Ground state of a quantum graph with two independent loops and six Dirichlet ends

The wires are CE, DF, EG, FH, FI, HK, IJ, IK, JL, DO, EO, HO, KO of length 1; AB, AC, CD, GJ, AO, GO of length 3. On each, the Hamiltonian is −d²/dx². At an end marked O, ψ = 0. At the vertices A to L, ψ is continuous and its outgoing slopes add up to zero. Bound the lowest level λ₁.

Bounds are rounded outwards (lower ones down, upper ones up), and the tabulated energies are rounded up. Gaps come from the printed bounds.

The total length is 31, and cutting AB or JL would isolate a part from O, so rearrangement onto an interval with one free end gives λ₁ ≥ π²/3844 ≥ 0.00256.

The torsion function w solves −w″ = 1. Its vertex values, named after the vertices, obey Σ(own − neighbour's)/ℓ = Σℓ/2, summed over a vertex's wires, of lengths ℓ:

6A − 2B − 2C = 27
−2A + 2B = 9
−2A + 10C − 2D − 6E = 21
−2C + 14D − 6F = 15
−2C + 6E − 2G = 3
−2D + 6F − 2H − 2I = 3
−6E + 10G − 2J = 21
−2F + 6H − 2K = 3
−2F + 6I − 2J − 2K = 3
−2G − 6I + 14J − 6L = 15
−2H − 2I + 6K = 3
−2J + 2L = 1

So (A, B, C, D, E, F, G, H, I, J, K, L) = (5325, 7062, 3702, 1872, 2420, 2169, 2979, 1431, 2625, 3582, 1545, 3775)/386.

wire | ℓ | w, with x from the first end | maximum | ∫w | ∫w²
AB | 3 | 5325/386 + 3x − x²/2 | 18.295 at B | 50.39 | 851.650
AC | 3 | 5325/386 + 19x/193 − x²/2 | 13.80 at x = 19/193 | 37.33 | 469.242
CD | 3 | 1851/193 − 31x/386 − x²/2 | 9.591 at C | 23.91 | 196.529
CE | 1 | 1851/193 − 1089x/386 − x²/2 | 9.591 at C | 8.01 | 65.135
DF | 1 | 936/193 + 245x/193 − x²/2 | 5.619 at F | 5.32 | 28.330
EG | 1 | 1210/193 + 376x/193 − x²/2 | 7.718 at G | 7.08 | 50.258
FH | 1 | 2169/386 − 545x/386 − x²/2 | 5.619 at F | 4.75 | 22.836
FI | 1 | 2169/386 + 649x/386 − x²/2 | 6.801 at I | 6.29 | 39.722
GJ | 3 | 2979/386 + 390x/193 − x²/2 | 9.759 at x = 390/193 | 27.75 | 257.563
HK | 1 | 1431/386 + 307x/386 − x²/2 | 4.024 at x = 307/386 | 3.94 | 15.519
IJ | 1 | 2625/386 + 575x/193 − x²/2 | 9.280 at J | 8.12 | 66.505
IK | 1 | 2625/386 − 887x/386 − x²/2 | 6.801 at I | 5.48 | 30.738
JL | 1 | 1791/193 + x − x²/2 | 9.780 at L | 9.61 | 92.434
AO | 3 | 5325/386 − 598x/193 − x²/2 | 13.80 at A | 22.94 | 223.376
DO | 1 | 936/193 − 1679x/386 − x²/2 | 4.850 at D | 2.51 | 8.252
EO | 1 | 1210/193 − 2227x/386 − x²/2 | 6.269 at E | 3.22 | 13.633
GO | 3 | 2979/386 − 207x/193 − x²/2 | 7.718 at G | 13.83 | 78.951
HO | 1 | 1431/386 − 619x/193 − x²/2 | 3.707 at H | 1.94 | 4.899
KO | 1 | 1545/386 − 676x/193 − x²/2 | 4.003 at K | 2.08 | 5.682

For a positive function, the least value of −w″/w is a lower bound (Barta), so λ₁ ≥ 1/max w ≥ 0.05465. As a trial state, w gives λ₁ ≤ ∫w/∫w² ≈ 244.50/2521.3, at most 0.09698.

Grounding one more vertex (ψ = 0 there) gives a lowest level of at most λ₂. The new torsion function peaks at 55/6 for A, 9.480 for B, 27/2 for C, 17.50 for D, 16.10 for E, 17.79 for F, 17.08 for G, 18.08 for H, 17.83 for I, 17.76 for J, 18.08 for K and 17.97 for L. With A grounded it has B = 9/2, C = 17/3, D = 49/12, E = 55/12, F = 185/36, G = 79/12, H = 125/36, I = 229/36, J = 26/3, K = 34/9, L = 55/6 and peaks at L, so Barta gives λ₂ ≥ 0.109.

With more digits, the energy of w is 244.4965/2521.253 ≈ 0.096974, and its variance is 31/2521.253 − 0.096974² ≈ 0.0028915. Temple's bound is 0.096974 − 0.0028915/(0.109 − 0.096974), which leaves nothing. Each further step solves −v″ = w and replaces w by v. The table gives its energy and variance, and Temple's bound both with λ₂ ≥ 0.109 and with λ₂ ≥ 0.161, which an exact count of levels proves.

step | upper | variance | lower, with 0.109 | with 0.161 | smaller gap/upper | time so far
1 | 0.09698 | 0.0028915 | no bound | 0.05181 | 47% | <1 ms
2 | 0.08538 | 0.000324 | 0.07166 | 0.08109 | 5.0% | 5 ms
3 | 0.082404 | 8.32×10⁻⁵ | 0.07927 | 0.08134 | 1.3% | 7 ms
4 | 0.08163 | 2.13×10⁻⁵ | 0.08085 | 0.08136 | 0.33% | 10 ms

With the bound on λ₂ at 1.97 times the last energy, this converges slowly. On a wire of length ℓ, a solution of energy k² is fixed by its end values, which allows an exact count. The number of levels below k² is Σ⌊kℓ/π⌋ plus the number of negative Gaussian pivots of the vertex matrix with diagonal Σ cot kℓ and off-diagonals −1/sin kℓ.

Here every kℓ is below π, so only the pivots count.

k | pivots, A to L | count
0.2852 | 2.61, 0.195, 2.15, 6.88, 3.67, 8.05, 1.56, 8.51, 8.16, 4.54, 5.36, 0.026 | 0
0.2853 | 2.60, 0.195, 2.14, 6.87, 3.64, 8.04, 1.52, 8.50, 8.15, 4.49, 5.31, −0.036 | 1

The count alone gives 0.081339 ≤ λ₁ ≤ 0.081397. The iteration's best lower bound is sharper, so in all 0.08136 ≤ λ₁ ≤ 0.081397.